Diffusion coefficient of a two-lane exclusion process

Each site of an infinite chain is a rung, with no particle (0), one in the upper (U) or lower (L) lane, or both (2). Strings of adjacent sites change at these rates:
U0 ⇌ 0U: 1 both ways
UL ⇌ 02: 1/4 both ways
20 ⇌ LU: 1/4 both ways
2L ⇌ L2: 1/16 both ways
U ⇌ L: 1/2 both ways
In equilibrium the sites are independent, and 0, U, L, 2 have probabilities 1/9, 2/9, 2/9, 4/9. Particles are conserved, so there is no gap: if nothing else is conserved, hydrodynamics predicts that a wave of small wave number k relaxes at the rate Dk². Bound the Green–Kubo coefficient D.

Bounds are rounded outwards (lower ones down, upper ones up). Percentages come from the printed bounds, and the one after “at least” is rounded down.

The density is 4/3, and the particle number's variance per site is χ = 4/9. By the Varadhan–Spohn formula, Dχ is the infimum of ΣPc(d + δG)². The sum is over the forward moves, of probability P, rate c and particle displacement d, and δG is the change in any weighted count G of local patterns. G = 0 gives Dχ ≤ (2/81) + (4/81)(1/4) + (4/81)(1/4) + (8/81)(1/16) = 1/18, so D ≤ 1/8.

Upper bounds. Let N count a pattern, with * for any site. Scaling one count optimally removes b²/A, where b = ΣPc·d·δG and A = ΣPc·δG². For G = N(2U) − N(U2), the flux Pc splits by (d, δG), apart from (0, 0), as (0, −1): 20/729, (0, 1): 20/729, (1, −2): 32/6561, (1, −1): 136/6561, (1, 0): 107/4374, (1, 1): 34/6561, (1, 2): 2/6561. The distinct gains from a pattern of up to 2 sites that contains no 0, alone or less its mirror image:
G | b | A | D ≤
N(U2) | 1/81 | 443/6561 | 0.1200
N(L2) | −1/162 | 799/13122 | 0.1236
N(2U) − N(U2) | −2/81 | 74/729 | 0.1115
N(2L) − N(L2) | 1/81 | 56/729 | 0.1206
Together, N(2U) − N(U2) and N(LU) − N(UL) have A = [[74,−38], [−38,64]]/729 and b = (−2/81, 0). The weights −A⁻¹b = (288/823, 171/823) remove b·A⁻¹b, and give D ≤ 0.1056.

Lower bounds. Take other reversible rates a, of either sign, on the same moves, such that forward minus backward rates in a window equal h(window less its last site) − h(window less its first). Then ΣPa·δG = 0 for every G, and Cauchy–Schwarz gives Dχ ≥ (ΣPad)²/Σ(Pa²/c).
With each rule padded to 2 sites (an odd extra site goes on the right), take a = 1 for U0→0U, 1 for UL→02, 1 for 20→LU, 1 for 2L→L2, and otherwise 0. Then h = [U] + [2], where brackets test a pattern. So Dχ ≥ (2/9)²/(2), and D ≥ 1/18.
With each rule padded to 3 sites (an odd extra site goes on the right), take a = 14 for U00→0U0, 14 for U0U→0UU, 14 for U0L→0UL, 14 for U02→0U2, 8 for UL0→020, 8 for ULU→02U, 8 for ULL→02L, 8 for UL2→022, 8 for 200→LU0, 8 for 20U→LUU, 8 for 20L→LUL, 8 for 202→LU2, 2 for 2L0→L20, 2 for 2LU→L2U, 2 for 2LL→L2L, 2 for 2L2→L22, 3 for 0UU→0LU, 3 for 0UL→0LL, 6 for 0U2→0L2, −3 for UU0→UL0, 3 for UU2→UL2, −3 for LU0→LL0, 3 for LU2→LL2, −6 for 2U0→2L0, −3 for 2UU→2LU, −3 for 2UL→2LL, and otherwise 0. Then h = 14[U*] − 3[UU] − 3[UL] − 6[U2] + 3[LU] + 3[LL] + 6[L2] + 8[2*]. So Dχ ≥ (4/3)²/(40), and D ≥ 1/10.

Optimizing over all patterns, or all such rates, within a window:
sites | independent choices of a | D ≥ | D ≤ | seconds
2 | 1 | 0.05555 | 0.1053 | <0.01
3 | 3 | 0.1000 | 0.10399 | 0.04
4 | 15 | 0.1017 | 0.10387 | 0.6
5 | 59 | 0.10349 | – | 1

So 0.10349 ≤ D ≤ 0.10387, a width of 0.37% of the upper bound. The uncorrelated estimate G = 0 is too high by at least 20%. With the same rates at other densities (a on 4 sites, G on 3):
density | bound from G = 0 | D ≥ | D ≤
4/11 | 0.3730 | 0.3287 | 0.3388
4/5 | 0.2450 | 0.1984 | 0.2059
12/7 | 0.06378 | 0.05679 | 0.05721
36/19 | 0.04190 | 0.04000 | 0.04009